Certified correlations of the spin-1 Heisenberg strip of corner-sharing triangles with pendant spins

Each cell n ∈ ℤ has spins aₙ, bₙ and cₙ of length 1 (ħ = 1), and

H = Σₙ [aₙ·bₙ + bₙ·aₙ₊₁ + aₙ·aₙ₊₁ + bₙ·cₙ].

Bound the mean of O = (aₙ·bₙ)², averaged over n, in every ground state, and then other correlations.

Bounds are rounded outwards (lower ones down, upper ones up). Widths come from the printed bounds.

The spectrum of O runs from 1 to 4. A matrix-product state of bond dimension χ = 48 has energy at most U = −3.7398 per cell. A ground state of H is a trial state for H + tΣₙO, so if that operator's energy is at least L(t), then t⟨O⟩ ≥ L(t) − U.

For t = −0.5, that operator is the sum of the translates of

K = a₁·b₁ + b₁·a₂ + a₁·a₂ + b₁·c₁ − 0.5 (a₁·b₁)².

The lowest sectors of K begin at −4.914 for total spin 0, −4.934 for 1 and −4.508 for 2. So ⟨O⟩ ≤ (−4.934 + 3.7398)/(−0.5) ≤ 2.389.

Averaged over translations, any state's density matrix on the consecutive sites a₁, b₁, c₁, a₂, b₂, c₂, a₃ (written a₁…a₃) has equal marginals on its first and last four spins. Minimizing the energy over all such matrices, at round values of t picked with hindsight from the optimization below, gives:

t | L(t) | ⟨O⟩
−0.5 | −4.796 | ≤ 2.113
−0.2 | −4.1487 | ≤ 2.045
−0.1 | −3.9858 | ≤ 2.460
0.5 | −3.186 | ≥ 1.107
1 | −2.618 | ≥ 1.121
2 | −1.555 | ≥ 1.092

With t optimized for each side, and shown rounded, the interval closes as follows. Each row rests on separate certificates, which are not printed. At infinite t, H drops out, which leaves a bound on O alone, such as an end of its spectrum. Widths are fractions of the operator's spectral range.

best cluster tried of each length, by L(0) | L(0) | best t (lower, upper) | ⟨O⟩ | width | time
a₁…a₂ | −4.00001 | ∞, −0.462 | 1 to 2.385 | 46% | 0.05 s
a₁…b₂ | −4.00001 | 17, −0.4769 | 1 to 2.369 | 46% | 0.1 s
a₁…c₂ | −4.00001 | 14.4, −0.4675 | 1.001 to 2.312 | 44% | 0.2 s
a₁…a₃ | −3.836 | 0.795, −0.2988 | 1.125 to 1.977 | 28% | 0.9 s

Without any U, a₁…a₃ allows 1 to 4; with U = −2.49999 (χ = 1), 1 to 3.851; with U = −3.258 (χ = 2), 1 to 3.033; with U = −3.516 (χ = 4), 1.004 to 2.557; with U = −3.706 (χ = 8), 1.089 to 2.084.

The same method bounds other means. The last two columns, from the density matrix that gives L(0) and from the trial state, are uncertified.

operator | spectral range | proved on a₁…a₃ | width | at L(0) | trial state
aₙ·bₙ | 3 | −0.985 to 0.211 | 40% | −0.398 | −0.424
bₙ·aₙ₊₁ | 3 | −0.985 to 0.211 | 40% | −0.398 | −0.424
aₙ·aₙ₊₁ | 3 | −1.446 to −0.653 | 26% | −1.227 | −1.076
bₙ·cₙ | 3 | −1.963 to −1.472 | 16% | −1.812 | −1.816
(aₙ·bₙ)² | 3 | 1.125 to 1.977 | 28% | 1.452 | 1.485
(bₙ·cₙ)² | 3 | 2.637 to 3.890 | 42% | 3.476 | 3.484
cₙ·aₙ₊₁ | 3 | −0.277 to 0.773 | 35% | 0.304 | 0.335
(cₙ·aₙ₊₁)² | 3 | 1 to 1.510 | 17% | 1.148 | 1.139
aₙ·cₙ | 3 | −0.277 to 0.773 | 35% | 0.304 | 0.335

These averages over n have consequences. The spins bₙ and cₙ are entangled for at least some n, as −1.472 < −1, the limit for separable states. The signs of ⟨aₙ·bₙ⟩, ⟨bₙ·aₙ₊₁⟩, ⟨cₙ·aₙ₊₁⟩ and ⟨aₙ·cₙ⟩ stay open.